Ising network of five spins with a mode that stretches one bond and shortens another

With Pauli matrices X, Y, Z, and no cut-off on the quanta, whose energy is the unit,
H = h + a†a + gV(a + a†), g = 1,
h = 0.25(X₁ + X₂ + X₃ + X₄ + X₅) + 0.25(Z₁Z₂ + Z₁Z₄ + Z₂Z₃ + Z₂Z₄ + Z₂Z₅ + Z₃Z₄ + Z₄Z₅),
V = Z₁Z₂ − Z₂Z₅.
Enclose the lowest energy E.

Bounds are rounded outwards (lower ones down, upper ones up). Gaps come from the printed numbers.

h has the lowest level −1.626. With |A|² = A†A, dropping |a + gV|² leaves h − V² ≥ −4.929, where
V² = 2 − 2Z₁Z₅.
The bound ignores the commutators
C = [h, V] = −0.5i(Y₁Z₂ + Z₁Y₂ − Y₂Z₅ − Z₂Y₅),
D = [V, C] = −X₁ − X₅ − 2X₂ + 2Z₁X₂Z₅,
C†C = 1 + 0.5(X₁X₂ − Y₁Y₅ − Z₁Z₅ + X₂X₅).

Eigenstates have ⟨[H, Va]⟩ = ⟨(C − V)a − gV²⟩ = 0. Adding cg times this and its adjoint turns the square into |a + g(1 − c)V − gcC|², and leaves h − g²[(1 + c²)V² − c(1 − c)D + c²C†C]. Its lowest level, a lower bound on E for any c, is at least −4.853 at c = 0.02, −4.818 at 0.03, −4.756 at 0.05, −4.815 at 0.1 and −5.011 at 0.15 (near the best of eleven values tried, 20 ms in all). For c = 0.05 the operator is
h − 1.0025V² + 0.0475D − 0.0025C†C = −2.0075 + 0.2025(X₁ + X₅) + 0.155X₂ + 0.25(X₃ + X₄) − 0.00125(X₁X₂ − Y₁Y₅ + X₂X₅) + 0.25(Z₁Z₂ + Z₁Z₄ + Z₂Z₃ + Z₂Z₄ + Z₂Z₅ + Z₃Z₄ + Z₄Z₅) + 2.00625Z₁Z₅ + 0.095Z₁X₂Z₅.

The adiabatic bound works with the coordinate q = (a + a†)/2 instead. The zero-point energy of an oscillator of frequency κ gives a†a ≥ (1 − κ²)q² − (1 − κ)/2, and what is left can be minimized at each q. The lowest level of h + 2qV is concave in q, so it lies above its chords, and its slope is at most 4 in size. At q = 0, ±0.4, …, ±2.4 it is at least −1.626, −2.378, −3.906, −5.486, −7.077, −8.672, −10.268. With κ = 0.05 the worst piece is −0.697 − 3.9875q + 0.9975q² − 0.475, at q ≈ 1.999, so E ≥ −5.158. A finer and wider grid gives −5.157 at κ = 0.05, and a coherent state at q = 2 gives E ≤ −4.671.

Ritz gives −2.400 with 1 quantum, −3.161 with 2, −4.055 with 4, −4.612 with 8 and −4.672914 with 16. From below, E ≥ x if every 32×32 pivot Fₙ = h + n − x − (n + 1)g²VFₙ₊₁⁻¹V is positive, where a completed square shows Fₙ ≥ n/2 for large n. With that and Ritz at 34 quanta, E is in [−4.6729249, −4.6729248] (0.1 s). Relative to the shift from h's level (≈ 3.05) the gaps are 8.4% (square), 2.7% (commutator) and 16% (adiabatic).

uncertified means | h | V² | D | C†C
lowest level at c = 0 | −0.99 | 3.94 | 4.08 | 1.23
at c = 0.05 | −0.96 | 3.95 | 3.71 | 1.18
Ritz state, with ⟨a†a⟩ ≈ 4.0 | −0.70 | 3.99 | 0.28 | 1.54

As g varies, with the lower bounds on the left:
g | square | commutator (c) | adiabatic (κ) | E | coherent state
0.25 | −1.693 | −1.672 (0.25) | −1.716 (0.82) | [−1.655, −1.654] | −1.625
0.5 | −2.117 | −1.991 (0.25) | −2.184 (0.25) | [−1.888, −1.887] | −1.749
0.75 | −3.229 | −3.043 (0.15) | −3.411 (0.1) | [−2.950, −2.949] | −2.938
1 | −4.929 | −4.756 (0.05) | −5.157 (0.05) | [−4.673, −4.672] | −4.671
1.5 | −9.894 | −9.686 (0.03) | −10.158 (0.05) | [−9.661, −9.660] | −9.659
2 | −16.882 | −16.718 (0.02) | −17.156 (0) | [−16.656, −16.655] | −16.655